11 + 12 + 3 unequal charges on the sphere S² with the Coulomb repulsion 1/r

26 classical particles lie on the unit sphere in ℝ³: 11 of kind A with charge q = 1, 12 of kind B with charge q = 2 and 3 of kind C with charge q = 4. A pair at chord distance r has the energy qq′ times 1/r. Enclose the lowest total energy E₀.

Bounds are rounded outwards (lower ones down, upper ones up). Unless stated otherwise, gaps come from the printed bounds.

With t = x·y = 1 − r²/2, two unit charges have f(t) = 1/(2 − 2t)^(1/2). The zonal polynomials of S² are P₁ = t, P₂ = (3t² − 1)/2, P₃ = (5t³ − 3t)/2, P₄ = (35t⁴ − 30t² + 3)/8, … By the addition theorem, Σ_ij z_i z_j P_k(t_ij) ≥ 0 for any weights z.

First take z = q. Then any h = Σ c_k P_k ≤ f with c₁, c₂, … ≥ 0 gives E₀ ≥ [2209c₀ − 107h(1)]/2, as Σq = 47 and Σq² = 107. That is the Delsarte–Yudin problem for M = 2209/107 ≈ 20.645 equal particles. If their low multipoles vanished, a particle's partners would have Σ t^j = M⟨t^j⟩ − 1, with the uniform average ⟨t^j⟩, that is −1, 5.8816, −1, 3.129, −1, 1.9493, … The best h of degree m touches f at the nodes t of their Gauss or Radau rule, with weights w, and proves 53.5 Σ w f. The table skips some m, and uses the unrounded t and w.
m | t (w) | f(t) | lower bound
1 | −0.051 (19.64) | 0.6898 | 724
2 | −1 (4.87), 0.262 (14.78) | 0.5000, 0.8230 | 780.8
3 | −0.605 (9.66), 0.485 (9.99) | 0.5582, 0.9851 | 814.7
4 | −1 (2.11), −0.344 (9.8), 0.581 (7.73) | 0.5000, 0.6098, 1.092 | 827.8
5 | −0.799 (5.12), −0.100 (8.39), 0.642 (6.13) | 0.5272, 0.6741, 1.181 | 834.67
7 | −0.953 (1.61), −0.604 (5.47), 0.031 (7.12), 0.665 (5.44) | 0.5059, 0.5583, 0.7183, 1.222 | 836.64

A single h touches f at the same t for all pairs, whatever their charges. Instead give pairs of the kinds a and b their own h_ab = c_ab + Σ G_k[a, b] P_k ≤ f. If the matrices G_k are positive semidefinite, each multipole term T_k = ½ Σ_ij q_i q_j G_k[a_i, a_j] P_k(t_ij) is nonnegative, and E is a constant plus Σ_pairs qq′(f − h_ab) + Σ T_k. A certificate of degree 3, checked in interval arithmetic, is
h_AA = 0.8251 + 0.568 P₁ + 0.321 P₂ + 0.171 P₃
h_AB = 0.8247 + 0.55 P₁ + 0.301 P₂ + 0.145 P₃
h_AC = 0.8203 + 0.518 P₁ + 0.264 P₂ + 0.108 P₃
h_BB = 0.8224 + 0.533 P₁ + 0.283 P₂ + 0.125 P₃
h_BC = 0.8167 + 0.502 P₁ + 0.248 P₂ + 0.093 P₃
h_CC = 0.8085 + 0.473 P₁ + 0.218 P₂ + 0.07 P₃
The G_k pass an exact positivity test, with determinants 4.8×10⁻⁸, 1.5×10⁻⁷, 2.8×10⁻⁷. The constant is qq′c_ab for each pair, less ½q² Σ_k G_k[a, a] for each particle:
E₀ ≥ 55 × 0.8251 + 264 × 0.8247 + 132 × 0.8203 + 264 × 0.8224 + 288 × 0.8167 + 48 × 0.8085 − 5.5 × 1.06 − 24 × 0.941 − 24 × 0.761 = 815.8341.

Semidefinite programs give the best certificates. The middle columns are the dual optimum's nearest shell with at least 0.05 partners, as t (partners), and are uncertified.
degree | A around A | A around B | A around C | B around B | B around C | C around C | lower bound | seconds
1 | 0.006 (10) | −0.016 (11) | −0.062 (11) | −0.039 (11) | −0.085 (12) | −0.134 (2) | 725 | 0.09
2 | 0.339 (7.8) | 0.309 (8.46) | 0.246 (7.54) | 0.278 (8.39) | 0.212 (8.59) | 0.141 (2) | 781.5 | 0.1
3 | 0.58 (6.34) | 0.542 (5.18) | 0.462 (5.01) | 0.503 (5.75) | 0.418 (6.37) | 0.324 (1.18) | 816.2 | 0.2
6 | 0.805 (3.65) | 0.751 (1.95) | 0.619 (3.66) | 0.691 (3.41) | 0.548 (4.44) | 0.378 (0.51) | 841.08 | 0.4
9 | 0.839 (1.13) | 0.773 (2.13) | 0.678 (4.96) | 0.694 (3.31) | 0.571 (2.67) | −0.044 (1.39) | 842.957 | 0.6
15 | 0.834 (1.19) | 0.775 (1.74) | 0.677 (6.02) | 0.703 (3.66) | 0.583 (1.54) | 0.012 (1.83) | 843.112 | 1.2
24 | 0.834 (1.22) | 0.775 (1.72) | 0.677 (6.04) | 0.703 (3.67) | 0.583 (1.53) | 0.014 (1.81) | 843.114 | 2.1

The best of 800 numerical descents (point group C1) has its nearest pairs in these ranges (up to four in a row).
pairs | t (partners) | energy of all such pairs
A around A | 0.85 to 0.82 (1.45), 0.68 (0.18), 0.5 to 0.4 (1.27), 0.26 to 0.21 (1.09) | 46.187
A around B | 0.81 to 0.69 (2.17), 0.45 to −0.99 (8.83) | 222.276
A around C | 0.71 to 0.59 (3.67), 0.26 to 0.25 (0.67), 0.18 (0.33), 0.12 to −0.05 (2) | 109.928
B around B | 0.74 to 0.65 (2.67), 0.34 to 0.08 (2.67), 0.02 to −0.07 (0.67), −0.18 to −0.28 (1.17) | 214.714
B around C | 0.62 to 0.55 (3.33), 0.36 (0.33), 0.23 to 0.15 (1), 0.03 (0.33) | 217.593
C around C | −0.01 to −0.04 (1.33), −0.18 (0.67) | 32.754
So 843.114 ≤ E₀ ≤ 843.452. Relative to the correlation energy (the 207.5 saved over random positions), the gap is 3.3% with a single h of degree 7, and with matrices 57% at degree 1, 30% at 2, 13% at 3, 1.1% at 6, 0.24% at 9, 0.16% at 15 and 0.16% at 24.

From unrounded values, the last gap comes from f − h on AB pairs (12%), f − h on BB pairs (8%), T₁₀ (7%), T₂ (7%) and other terms, each no larger (66% in all). In the degree-24 certificate, the top eigenvectors of G₁, G₂, …, times the charges, weight a C 3.44, 2.92, 2.32, 1.64, 0.94, 0.22, −0.47, −1.11 times as much as an A, against the charge ratio 4.